Quantum bond vibrations in an acyclic C₁₃H₁₅⁺ skeleton

In a Su–Schrieffer–Heeger model without Coulomb terms, 12 π electrons in all, each of spin ½, move on 13 carbon atoms, bonded along 1–2–3–4–5–6–7–8, 3–13, 4–12, 5–11, 6–10, 7–9. The one-electron matrix h has −t on each of the 12 bonds, and each t is the coordinate of its own untruncated oscillator, with the potential (t − 1)²/κ and the quantum ω. In units of an unstrained bond's hopping, κ = 1 and ω = 0.1. Enclose the ground energy E, counted from the free oscillators' zero-point energy.

Bounds are rounded outwards (lower ones down, upper ones up), and both terms of a bond's energy are rounded so as to lower it. The tables' gaps come from the printed numbers.

At t = 1, det(x + h) = x(x¹² − 12x¹⁰ + 50x⁸ − 88x⁶ + 66x⁴ − 20x² + 2). The occupied Hückel levels are −2.275, −1.893, −1.374, −0.893, −0.591, −0.453, which give −14.958. A Lewis structure that doubles 1–2, 3–13, 4–12, 5–11, 6–10, 7–9, at t = 2, gives E ≤ −6·3 = −18.

At any geometry the electrons' energy is at least −tr|X| − μ, with X = h − μ, and tr|X| ≤ tr(A + XA⁻¹X)/2 for every matrix A > 0. That is quadratic in the t's, so H lies above a set of softened harmonic oscillators. For μ = 0 and a diagonal A, each atom adds −A/2. A bond gains −ct², with c the mean of 1/A on its two atoms, and its ground energy is −c/(1 − κc) + (ω/2)(√(1 − κc) − 1).
A = 2.4, as in McClelland's bound, gives E ≥ −13·1.2 − 12(0.7143 + 0.0119) = −24.3144. Better, take A = 1.8 on the seven atoms with one bond, 2.5 on the one atom with two bonds and 2.9 on the five atoms with three bonds:
one bond of type 1–2: c = 43/90, 1 − κc = 47/90, energy −0.9149 − 0.0139
six bonds of type 1–3: c = 235/522, 1 − κc = 287/522, energy −0.8189 − 0.013
one bond of type 2–3: c = 54/145, 1 − κc = 91/145, energy −0.5935 − 0.0104
four bonds of type 3–3: c = 10/29, 1 − κc = 19/29, energy −0.5264 − 0.0096
So E ≥ −(7·1.8 + 1·2.5 + 5·2.9)/2 − 1·0.9288 − 6·0.8319 − 1·0.6039 − 4·0.536 = −23.4681.

From above, relaxing the bonds to t = 1 + κp, with p the bond order, moves the levels to −3.43, −2.99, −2.37, −1.76, −1.32, −1.08, at an elastic cost of 5.558. From the unrounded levels, that determinant gives E ≤ −20.365, and mixing in states with one phonon and one electron–hole pair gives E ≤ −20.405 (40 ms). The unrounded levels' HOMO–LUMO gap goes from 0.453 to 1.084. The tables give upper minus lower bound relative to the upper bound's gain over Hückel, here 5.447. The choice A = |X|, with μ at the Fermi level, makes the inequality exact at one geometry. At the relaxed one its diagonal is 1.85, 2.26, 2.50, 2.49, 2.49, 2.48, 2.63, 1.41, 1.41, 1.75, 1.73, 1.73, 1.72. The first two rows are worked above, and the last bound is a separate certificate with a full matrix A.
A | E ≥ | gap
a number | −24.3144 | 72%
by number of bonds | −23.4681 | 56%
|X| with every t ≈ 1.62 | no bound: the oscillators are unstable | undefined
|X| at the relaxed geometry | no bound: the oscillators are unstable | undefined
optimized (0.2 s) | −20.622 | 4.0%

The optimized A leaves frequencies of 0.17, 0.44, 0.47, 0.51, 0.56, 0.59, 0.66, 0.70, 0.74, 0.77, 0.79, 0.80 times ω. Against the determinant it loses 0.257, 5.7% of that in the potential's minimum and 94.3% in zero-point energy, while the phonon admixture gains 0.040. Uncertified:
bonds | Hückel p | relaxed t | mean t in the lower bound
1–2 | 0.91 | 1.95 | 1.94
2–3 | 0.41 | 1.31 | 1.32
3–4, 4–5, 5–6 | 0.38 | 1.29 | 1.30
3–13 | 0.83 | 1.90 | 1.88
4–12 | 0.84 | 1.91 | 1.88
5–11 | 0.83 | 1.91 | 1.88
6–7 | 0.35 | 1.27 | 1.28
6–10 | 0.85 | 1.91 | 1.89
7–8, 7–9 | 0.66 | 1.68 | 1.67

one change | range of relaxed t | E ≥, relaxed A | E ≥, optimized A | E ≤ | gap
ω = 0.03 | as above | unstable | −20.447 | −20.378 | 1.3%
ω = 0.3 | as above | unstable | −21.076 | −20.476 | 11%
ω = 0.5 | as above | unstable | −21.496 | −20.538 | 17%
ω = 1 | as above | unstable | −22.466 | −20.668 | 31%
κ = 0.1 | 1.03 to 1.09 | −15.519 | −15.518 | −15.488 | 5.7%
κ = 0.2 | 1.07 to 1.18 | −16.079 | −16.078 | −16.023 | 5.2%
κ = 0.3 | 1.10 to 1.28 | −16.642 | −16.640 | −16.560 | 5.0%
κ = 1.2 | 1.31 to 2.15 | unstable | −21.778 | −21.525 | 3.9%
κ = 1.5 | 1.36 to 2.44 | unstable | −23.528 | −23.219 | 3.7%